Spin conditions in density-matrix bounds: MgBe⁺, (3e, 8o)

The bond length is set to 2.64 Å. H is the Coulomb Hamiltonian of 3 electrons in the 8 natural orbitals of a ²A₁ CASSCF/def2-TZVP solution, with 6 inner orbitals (4 a₁, 1 b₁, 1 b₂) kept full. This finite model is defined by its integrals in double precision, and its lower bounds say nothing about the continuum.

Orbitals (C2v labels; main atomic weights):
1 (a₁): σ; Be 2s 61%, Mg 3s 32%
2 (a₁): σ*; Mg 3s 60%, Be 2s 34%
3 (a₁): σ; Be 2p 69%, Mg 3p 17%
4 (b₁), 5 (b₂): Be 2pπ
6 (b₁), 7 (b₂): π*; Mg 3p 66%, Be 2p 14%, non-valence 20%
8 (a₁): σ*; Mg 3p 58%, Be 2p 15%, non-valence 24%

The determinant Φ with occupations |21000000⟩ and unpaired spins up lies at −213.9554 hartree. E is H's lowest doublet eigenvalue, in millihartree (mEh) from there, and −E will be called the correlation energy. How much does each way of imposing the spin tighten the lower bound, and can the bounds order the doublet and the quartet of this H?

Energy bounds are rounded outwards (lower ones down, upper ones up). The gaps and percentages that follow come from the printed numbers, and are rounded up where marked ≤.

⟨H⟩ is linear in the one- and two-electron density matrices (the moments), so its minimum under conditions that every state obeys is a lower bound, here certified in interval arithmetic. The minimizing moments are called the optimum. With annihilators a, occupations n = a†a and their total N, ⟨B†B⟩ ≥ 0 for any linear combination B of monomials aa (D), a†a† (Q) or a†a (G). For aaa (T1) or a†aa (T2), the three-electron terms cancel in ⟨B†B + BB†⟩ ≥ 0. T2′ is ⟨B†B + CC†⟩ ≥ 0, where C is of type a†aa and B adds single annihilators to it.

Full CI (52 ²A₁ functions) gives a state Ψ with the leading weights |21000000⟩ 0.896, |11100000⟩ 0.040, |01200000⟩ 0.014, |01020000⟩ 0.014, |01002000⟩ 0.014, |10010100⟩ 0.0042 and occupations 1.848, 0.983, 0.073, 0.038, 0.038, 0.007, 0.007, 0.005. Ψ proves E ≤ −51.505 and is numerically exact, so a lower bound's gap to that is its own slack. The lowest quartet (⁴A₁, led by |11100000⟩ 0.995, |00110100⟩ 0.0012) is at most 88.396.

With only ⟨X(N − 3)⟩ = 0, for X = 1 or a†a, every spin is admitted. ⟨X(S_z − 1/2)⟩ = 0 admits every S ≥ 1/2. ⟨S²⟩ = 3/4 can also be put on spin-averaged moments. One can also fix ⟨S²⟩ together with any S_z of the doublet. In the top component, S_z = 1/2, which is Ψ's and has 2 ↑ and 1 ↓ electrons, ⟨S₋S₊⟩ = 3/4 − 1/2×3/2 = 0, so ⟨XS₊⟩ = 0 as well.

Lower bounds on E, with gaps over the correlation energy (– was not run):
imposed | moments | DQG | DQG+T1 | DQG+T1+T2′ | seconds | ⟨S²⟩ at DQG
no spin | 352 | −56.06 (8.8%) | −55.70 (8.1%) | −51.634 (0.25%) | 0.1/0.4/2.3 | 0.64
S², averaged | 352 | −55.12 (7.0%) | −54.97 (6.7%) | −51.628 (0.24%) | 0.1/0.2/1.7 | 0.75
S_z = 1/2 alone | 876 | −51.943 (0.85%) | −51.936 (0.84%) | – | 0.8/1.3 | 0.75
S², S_z = 1/2, S₊ | 876 | −51.924 (0.81%) | −51.912 (0.79%) | −51.506 (≤ 0.0020%) | 0.8/1.4/10 | 0.75

The top component closes 88% of the averaged DQG gap.

Even in the top component, the DQG optimum violates T2, for example on orbitals 1 [σ], 2 [σ*], 3 [σ] and 8 [σ*]. Take B₁ = a†₈↓a₃↑a₁↑ and B₂ = a†₈↓a₈↑a₂↑ (braces are anticommutators).
rounded mean of | Ψ | DQG
{B₁†, B₁} = n₁↑n₃↑(1−n₈↓) + (1−n₁↑)(1−n₃↑)n₈↓ = n₈↓ + n₁↑n₃↑ − n₁↑n₈↓ − n₃↑n₈↓ | 0.0281 | 0.0275
{B₂†, B₂} = n₂↑n₈↑(1−n₈↓) + (1−n₂↑)(1−n₈↑)n₈↓ | 0.0007 | 0.0000
{B₁†, B₂} = [(1−n₈↓) + n₈↓]a†₁↑a†₃↑a₈↑a₂↑ = a†₁↑a†₃↑a₈↑a₂↑ | 0.0036 | 0.0037
In the last column B₂ has a mean square of about zero, which by Cauchy–Schwarz leaves no room for such a cross term. For B = B₁ − 5B₂, ⟨B†B + BB†⟩ = 0.0275 + 25×0.0000 − 10×0.0037 = −0.0095, against 0.0096 in Ψ. Alone, this 2×2 block gives E ≥ −51.913, closing 2.6% of the gap.

With averaged moments, the DQG optimum violates T1, for example on orbitals 1 [σ], 2 [σ*], 3 [σ] and 4, 5 [Be 2pπ]. Take B₁ = a₄↓a₄↑a₃↑, B₂ = a₅↓a₅↑a₃↑, B₃ = a₃↑a₁↓a₁↑ and B₄ = a₃↑a₂↓a₂↑.
rounded mean of | averaged Ψ | DQG
{B₁†, B₁} = n₃↑n₄↑n₄↓ + (1−n₃↑)(1−n₄↑)(1−n₄↓) = 1 − n₃↑ − n₄↑ − n₄↓ + n₃↑n₄↑ + n₃↑n₄↓ + n₄↑n₄↓ | 0.9427 | 0.9452
{B₂†, B₂} = n₃↑n₅↑n₅↓ + (1−n₃↑)(1−n₅↑)(1−n₅↓) | 0.9427 | 0.9452
{B₃†, B₃} = n₁↑n₁↓n₃↑ + (1−n₁↑)(1−n₁↓)(1−n₃↑) | 0.0321 | 0.0396
{B₄†, B₄} = n₂↑n₂↓n₃↑ + (1−n₂↑)(1−n₂↓)(1−n₃↑) | 0.0162 | 0.0172
{B₁†, B₂} = [n₃↑ + (1−n₃↑)]a†₄↑a†₄↓a₅↓a₅↑ = a†₄↑a†₄↓a₅↓a₅↑ | 0.0167 | 0.0192
{B₁†, B₃} = [n₃↑ + (1−n₃↑)]a†₄↑a†₄↓a₁↓a₁↑ = a†₄↑a†₄↓a₁↓a₁↑ | −0.1123 | −0.1238
{B₁†, B₄} = [n₃↑ + (1−n₃↑)]a†₄↑a†₄↓a₂↓a₂↑ = a†₄↑a†₄↓a₂↓a₂↑ | −0.0006 | 0.0020
{B₂†, B₃} = [n₃↑ + (1−n₃↑)]a†₅↑a†₅↓a₁↓a₁↑ = a†₅↑a†₅↓a₁↓a₁↑ | −0.1123 | −0.1238
{B₂†, B₄} = [n₃↑ + (1−n₃↑)]a†₅↑a†₅↓a₂↓a₂↑ = a†₅↑a†₅↓a₂↓a₂↑ | −0.0006 | 0.0020
{B₃†, B₄} = [n₃↑ + (1−n₃↑)]a†₁↑a†₁↓a₂↓a₂↑ = a†₁↑a†₁↓a₂↓a₂↑ | −0.0001 | −0.0166
For B = B₁ + B₂ + 7B₃ + 5B₄, the last column gives ⟨B†B + BB†⟩ = 0.9452 + 0.9452 + 49×0.0396 + 25×0.0172 + 2×0.0192 − 14×0.1238 + 10×0.0020 − 14×0.1238 + 10×0.0020 − 70×0.0166 = −0.2892, against 0.7333 in the averaged Ψ.

With averaged moments, the DQG optimum violates T2, for example on orbitals 1 [σ] and 2 [σ*]. Take B₁ = n₁↓a₁↑, B₂ = n₂↑a₁↑, B₃ = n₂↓a₁↑ and B₄ = a†₁↓a₂↓a₂↑.
rounded mean of | averaged Ψ | DQG
{B₁†, B₁} = n₁↑n₁↓ + (1−n₁↑)n₁↓ = n₁↓ | 0.924 | 0.922
{B₂†, B₂} = n₁↑n₂↑ + (1−n₁↑)n₂↑ | 0.492 | 0.489
{B₃†, B₃} = n₁↑n₂↓ + (1−n₁↑)n₂↓ | 0.492 | 0.489
{B₄†, B₄} = (1−n₁↓)n₂↑n₂↓ + n₁↓(1−n₂↑)(1−n₂↓) | 0.009 | 0.006
{B₁†, B₂} = n₁↑n₁↓n₂↑ + (1−n₁↑)n₁↓n₂↑ = n₁↓n₂↑ | 0.464 | 0.463
{B₁†, B₃} = n₁↑n₁↓n₂↓ + (1−n₁↑)n₁↓n₂↓ = n₁↓n₂↓ | 0.451 | 0.453
{B₁†, B₄} = a†₁↑a†₁↓a₁↓a†₁↓a₂↓a₂↑ = a†₁↑a†₁↓a₂↓a₂↑ | 0.000 | −0.017
{B₂†, B₃} = n₁↑n₂↑n₂↓ + (1−n₁↑)n₂↑n₂↓ = n₂↑n₂↓ | 0.001 | 0.000
{B₂†, B₄} = a†₁↓a₂↓a₂↑a†₁↑a†₂↑a₂↑ = −a†₁↑a†₁↓a₂↓a₂↑ | 0.000 | 0.017
{B₃†, B₄} = a†₁↓a₂↓a₂↑a†₁↑a†₂↓a₂↓ = −a†₁↑a†₁↓a₂↓a₂↑ | 0.000 | 0.017
For B = B₁ − B₂ − B₃ + 2B₄, the last column gives ⟨B†B + BB†⟩ = 0.922 + 0.489 + 0.489 + 4×0.006 − 2×0.463 − 2×0.453 − 4×0.017 + 2×0.000 − 4×0.017 − 4×0.017 = −0.112, against 0.116 in the averaged Ψ.

The quartet is bounded with averaged moments and ⟨S²⟩ = 15/4. With the top component's bounds and the two trial energies, that encloses its height above the doublet.
conditions | quartet ≥ | at least | at most
DQG | 88.001 | 88.001 − (−51.505) = 139.506 | 88.396 − (−51.924) = 140.320
DQG+T1 | 88.001 | 88.001 − (−51.505) = 139.506 | 88.396 − (−51.912) = 140.308
DQG+T1+T2′ | 88.384 | 88.384 − (−51.505) = 139.889 | 88.396 − (−51.506) = 139.902
DQG proves that the doublet is the lower of the two in these orbitals, and the last rung pins the splitting to a width of 0.013, or 0.0093% of the trial energies' difference.